Quantum Max Cut on a graph with 11 vertices and 22 edges

On 11 qubits, hᵢⱼ = (1 − SWAPᵢⱼ)/2 projects on a singlet. Bound the top eigenvalue λ of Σ hᵢⱼ over the 22 edges 1–2, 1–3, 1–6, 2–3, 2–8, 3–4, 4–5, 4–7, 4–9, 5–6, 5–8, 5–10, 5–11, 6–7, 6–9, 7–8, 7–10, 7–11, 8–9, 9–10, 9–11, 10–11.

Bounds are rounded outwards (lower ones down, upper ones up). Percentages come from the printed bounds, and the share of λ that the cut achieves is rounded down.

Any state's score bounds λ from below. A maximum cut, {1,4,6,8,10,11} | {2,3,5,7,9}, misses 1–6, 2–3, 10–11, and scores 19/2 as a product state. Singlets on the matching 1–6, 2–8, 4–9, 5–11, 7–10 leave 1/4 on the other edges, and score 5 + 17/4 = 9.25.

From above, a star of d edges has Σh ≤ (d+1)/2, so the positive parts of 2⟨h⟩ − 1 form a fractional matching. Its dual, yᵢ + yⱼ ≥ 1 with y = 1/2 on every vertex, gives λ ≤ (22 + 5.5)/2 = 13.75.

Squares of Hermitian operators are nonnegative, and expand by h² = h and {hᵢⱼ, hᵢₖ} = (hᵢⱼ + hᵢₖ − hⱼₖ)/2. Images are under the 72 symmetries generated by (10 11), (7 9), (1 2)(6 8), (5 7) and (1 3)(4 6).
  (7 − 2(h₄,₅ + h₅,₆ + h₅,₈) − 3(h₅,₁₀ + h₅,₁₁))² = 49 − 14(h₄,₅ + h₅,₆ + h₅,₈) − 19.5(h₅,₁₀ + h₅,₁₁) − 2(h₄,₆ + h₄,₈ + h₆,₈) − 3(h₄,₁₀ + h₄,₁₁ + h₆,₁₀ + h₆,₁₁ + h₈,₁₀ + h₈,₁₁) − 4.5h₁₀,₁₁, weight 7, 3 images
  (10 − 6h₁,₆ − 3(h₅,₆ + h₆,₇ + h₆,₉))² = 100 − 57h₁,₆ − 33(h₅,₆ + h₆,₇ + h₆,₉) − 9(h₁,₅ + h₁,₇ + h₁,₉) − 4.5(h₅,₇ + h₅,₉ + h₇,₉), weight 4, 3 images
  (2 − (h₅,₁₀ + h₇,₁₀ + h₉,₁₀ + h₁₀,₁₁))² = 4 − 1.5(h₅,₁₀ + h₇,₁₀ + h₉,₁₀ + h₁₀,₁₁) − 0.5(h₅,₇ + h₅,₉ + h₅,₁₁ + h₇,₉ + h₇,₁₁ + h₉,₁₁), weight 47, 2 images
  (3 − 2(h₁,₂ + h₁,₃ + h₂,₃))² = 9 − 6(h₁,₂ + h₁,₃ + h₂,₃), weight 38
The weighted sum is ≥ 0, with constant 3×7×49 + 3×4×100 + 2×47×4 + 38×9 = 2947. Dropping non-edges, each coefficient of −h should reach 230:
  1–2, 1–3, 2–3: 38×6 = 228, short by 2 each
  1–6, 2–8, 3–4: 4×57 = 228, short by 2 each
  9 edges like 4–5: 7×14 + 4×33 = 230
  5–10, 5–11, 7–10, 7–11, 9–10, 9–11: 7×19.5 + 47×1.5 + 47×0.5 = 230.5
  10–11: 3×7×4.5 + 2×47×1.5 = 235.5
Since h ≤ 1, λ ≤ (2947 + 12)/230 < 12.8653.

Diagonalization certifies 11.8178 ≤ λ ≤ 11.8179. Measured from the lower end, the stars are 16% off and these squares 8.9%. At level k of a hierarchy, a semidefinite program finds the best sum of squares of degree-k polynomials in Paulis or swaps:
  Pauli level 1 (11 moments): λ ≤ 17.8006, 51% off
  swap level 1 (84 moments): λ ≤ 12.1108, 2.5% off
  Pauli level 2 (84 moments, 0.1 s): λ ≤ 11.9127, 0.80% off
  swap level 1 plus products of two edges (246 moments, 0.6 s): λ ≤ 11.8198, 0.017% off

Uncertified ⟨h⟩ at swap level 1 (in brackets, one of several top eigenstates, symmetrized), for one edge of each symmetry class: 0.50 (0.50) on 1–2, 0.67 (0.50) on 1–6, 0.54 (0.57) on 4–5, 0.61 (0.61) on 5–10, 0.08 (0.00) on 10–11. The relaxation puts 17.756 on the 55 pairs within {1…11}, where a total spin ≥ 1/2 allows (11 − 1)(11 + 3)/8 = 17.5. That constraint alone gives 12.0218, closing 30% of the gap.

Total spin 11/2 scores 0. For each lower total spin S, the top eigenvalue, and its bound from swap level 1 with ⟨hS²⟩ = S(S+1)⟨h⟩ imposed:
  S = 9/2, irrep [10,1], dimension 11 − 1 = 10: x/2 ≈ 4.148, where x³ − 13x² + 43x − 33 = 0; bound 4.149
  S = 7/2, irrep [9,2], dimension 55 − 11 = 44: 7.285; bound 7.305
  S = 5/2, irrep [8,3], dimension 165 − 55 = 110: 9.398; bound 9.667
  S = 3/2, irrep [7,4], dimension 330 − 165 = 165: 11.202; bound 11.310
  S = 1/2, irrep [6,5], dimension 462 − 330 = 132: 11.818; bound 12.001
Only S = 1/2 has a bound reaching λ.

By the printed squares alone, the cut achieves 9.5/12.8653 ≥ 73.8% of λ.